Order of two Bloch levels at Γ in a face-centred cubic lattice with space group Fd3̄c

A particle in the infinite continuum has H = −∇² + V, with

V = −C₁ + 0.5 C₂
C₁ = cos(2x + 2y) − cos(2x − 2y) + cyclic
C₂ = cos(5x + 3y + z) + cos(5x + 3y − z) − cos(5x − 3y + z) + cos(5x − 3y − z) − cos(5x + y + 3z) + cos(5x + y − 3z) − cos(5x − y + 3z) − cos(5x − y − 3z) + cyclic

Lengths are in units of a/2π and energies of (2πħ/a)²/2m, for a cube of side a. Reciprocal vectors G = (h, j, l) have integer entries that are all even or all odd, and |G|² = h² + j² + l².

At Bloch vector k = (0, 0, 0), sector A is odd under (x, y, z) → (−x, y + π/2, z + π/2), (−y + 3π/2, −x + π/2, z) and (z, y + π, x). Sector B is even under (−x, y + π/2, z + π/2), and odd under (y + π, x, z) and (x, z, y + π). Bound their lowest levels, E_A and E_B, and Δ = E_B − E_A. “+ cyclic” adds the two images, under x → y → z → x, of all the terms before it in its sum.

Bounds are rounded outwards (lower ones down, upper ones up), and each term in a sum's upper bound is rounded up. Percentages, and bounds on Δ for this V, come from the printed numbers.

Term by term V ≥ −(1×6 + 0.5×24) = −18, and subdividing the cell proves V ≥ v = −6.74.

Sector A has symmetrized waves of kinetic energy 3, 11, 19, …, of which six are needed.

function | kinetic energy t | mean square
f₁ = sin(x + y) cos z + cos(x − y) sin z | 3 | 1/2
f₂ = sin(3x + y + z) − sin(3x + y − z) − sin(3x − y + z) − sin(3x − y − z) + cyclic | 11 | 6
f₃ = sin(3x + 3y + z) + sin(3x + 3y − z) − sin(3x − 3y + z) + sin(3x − 3y − z) + cyclic | 19 | 6
f₄ = cos 4x sin 2y − cos 4x sin 2z + cyclic | 20 | 3/2
f₅ = sin 6x cos 4y − sin 6x cos 4z + cyclic | 52 | 3/2
f₆ = cos 6x sin 4y cos 2z − cos 6x cos 2y sin 4z + cyclic | 56 | 3/4

C₁f₁ = −(3/2) f₁ + (1/2) f₂ + (1/4) f₃
C₂f₁ = −f₄ + f₅ + f₆
Vf₁ = 1.5 f₁ − 0.5 f₂ − 0.25 f₃ − 0.5 f₄ + 0.5 f₅ + 0.5 f₆

So f₁ has energy θ = 3 + 1.5 = 4.5, and squared couplings (after normalization) w₂ = 0.5²×12 = 3, w₃ = 0.25²×12 = 0.75, w₄ = 0.5²×3 = 0.75, w₅ = 0.5²×3 = 0.75 and w₆ = 0.5²×(3/2) = 0.375. W = V − v is nonnegative with mean 8.24 in f₁, so Cauchy–Schwarz gives W ≥ |Wf₁⟩⟨Wf₁|/⟨f₁, Wf₁⟩ (Aronszajn). This rank-one term lifts the lowest level of −∇² + v from −3.74 to at least E, for any E between that and the next level, 4.26, at which Σ w/(t + v − E) ≤ 8.24²/(E + 3.74) − 8.24. At E = 2.76 the left side is 3/1.5 + 0.75/9.5 + 0.75/10.5 + 0.75/42.5 + 0.375/46.5 ≤ 2.000 + 0.079 + 0.072 + 0.018 + 0.009 = 2.178 and the right is at least 2.205, so E_A ≥ 2.76. V averages 1.5 in f₂, so f₁ + u f₂ has energy (4.5 − 12 u + 150 u²)/(1 + 12 u²), and u = 0.06 gives E_A ≤ 4.15.

Sector B starts at t = 3, 11, 19, …, of which five are needed.

function | t | mean square
g₁ = sin(x + y) sin z + cos(x − y) cos z | 3 | 1/2
g₂ = cos(3x + y + z) + cos(3x + y − z) + cos(3x − y + z) − cos(3x − y − z) + cyclic | 11 | 6
g₃ = cos(3x + 3y + z) − cos(3x + 3y − z) + cos(3x − 3y + z) + cos(3x − 3y − z) + cyclic | 19 | 6
g₄ = sin 6x sin 2y − sin 6x sin 2z + cyclic | 40 | 3/2
g₅ = sin 6x cos 4y sin 2z − sin 6x sin 2y cos 4z + cyclic | 56 | 3/4

C₁g₁ = −(3/2) g₁ + (1/2) g₂ − (1/4) g₃
C₂g₁ = −g₄ + g₅
Vg₁ = 1.5 g₁ − 0.5 g₂ + 0.25 g₃ − 0.5 g₄ + 0.5 g₅

Here θ = 3 + 1.5 = 4.5, and w₂ = 0.5²×12 = 3, w₃ = 0.25²×12 = 0.75, w₄ = 0.5²×3 = 0.75 and w₅ = 0.5²×(3/2) = 0.375. Now W has mean 8.24, and E = 2.79 lies between −3.74 and 4.26. The sum is 3/1.47 + 0.75/9.47 + 0.75/30.47 + 0.375/46.47 ≤ 2.041 + 0.080 + 0.025 + 0.009 = 2.155, against 8.24²/6.53 − 8.24 ≥ 2.157, so E_B ≥ 2.79. V averages 1.5 in g₂, so g₁ + u g₂ has energy (4.5 − 12 u + 150 u²)/(1 + 12 u²), and u = 0.06 gives E_B ≤ 4.15.

So far −1.36 ≤ Δ ≤ 1.39, which leaves the order open. Now let P project on a sector's n functions of least kinetic energy, listed above or not. Ritz's upper bound ignores the rest. Schur's lower bound keeps the couplings to them, but lowers V to −6.74 among them. Aronszajn's lowers W = V + 6.74 ≥ 0 to WP(PWP)⁻¹PW, and also bounds the second level, which Temple's inequality needs.

sector | n | Ritz (upper) | Schur | Aronszajn | Temple | (upper − best lower)/splitting | time
A | 1 | 4.50 | 2.56 | 2.77 | 1.03 | 2253% | 4 ms
A | 3 | 4.12 | 3.94 | 3.95 | 3.76 | 221% | 5 ms
A | 7 | 4.028 | 3.991 | 3.991 | 3.840 | 48% | 4 ms
A | 16 | 3.99607 | 3.99567 | 3.99568 | 3.99251 | 0.51% | 7 ms
A | 38 | 3.9957116 | 3.9957042 | 3.9957042 | 3.9955863 | 0.0096% | 8 ms
A | 87 | 3.99570454 | 3.99570453 | 3.99570452 | 3.99570445 | 1.3×10⁻⁵% | 24 ms
B | 1 | 4.50 | 2.59 | 2.79 | 1.60 | 2227% | 4 ms
B | 3 | 4.115 | 4.063 | 4.064 | 3.926 | 66% | 4 ms
B | 7 | 4.082 | 4.071 | 4.071 | 4.026 | 14% | 5 ms
B | 16 | 4.07280 | 4.07247 | 4.07247 | 4.07007 | 0.43% | 6 ms
B | 36 | 4.0725019 | 4.0724982 | 4.0724982 | 4.0724436 | 0.0048% | 9 ms
B | 80 | 4.07249842 | 4.07249841 | 4.07249840 | 4.07249838 | 1.3×10⁻⁵% | 20 ms

Hence 0.07679387 ≤ Δ ≤ 0.07679389, and A is lower. Among all the levels at this k (uncertified), E_A is band 13 and E_B is band 14.

First-order perturbation theory gives Δ = 0, missing the splitting. Second order gives 4.5 − 3/8 − 0.75/16 − 0.75/17 − 0.75/49 − 0.375/53 ≈ 4.012 for A, which is provably too high, by about 21% of |Δ|. For B it gives 4.5 − 3/8 − 0.75/16 − 0.75/37 − 0.375/53 ≈ 4.051, which is provably too low, by about 28% of |Δ|.

With λV in place of V, the two unrounded second-order sums predict Δ ≈ 0.03915 λ².

λ | predicted | certified Δ
−1 | 0.0392 | [0.0158, 0.0159]
0.25 | 0.00245 | [0.00296, 0.00297]
0.5 | 0.00979 | [0.0141, 0.0142]
1 | 0.0392 | [0.0767, 0.0768]
2 | 0.157 | [0.483, 0.484]
4 | 0.626 | [2.95, 2.96]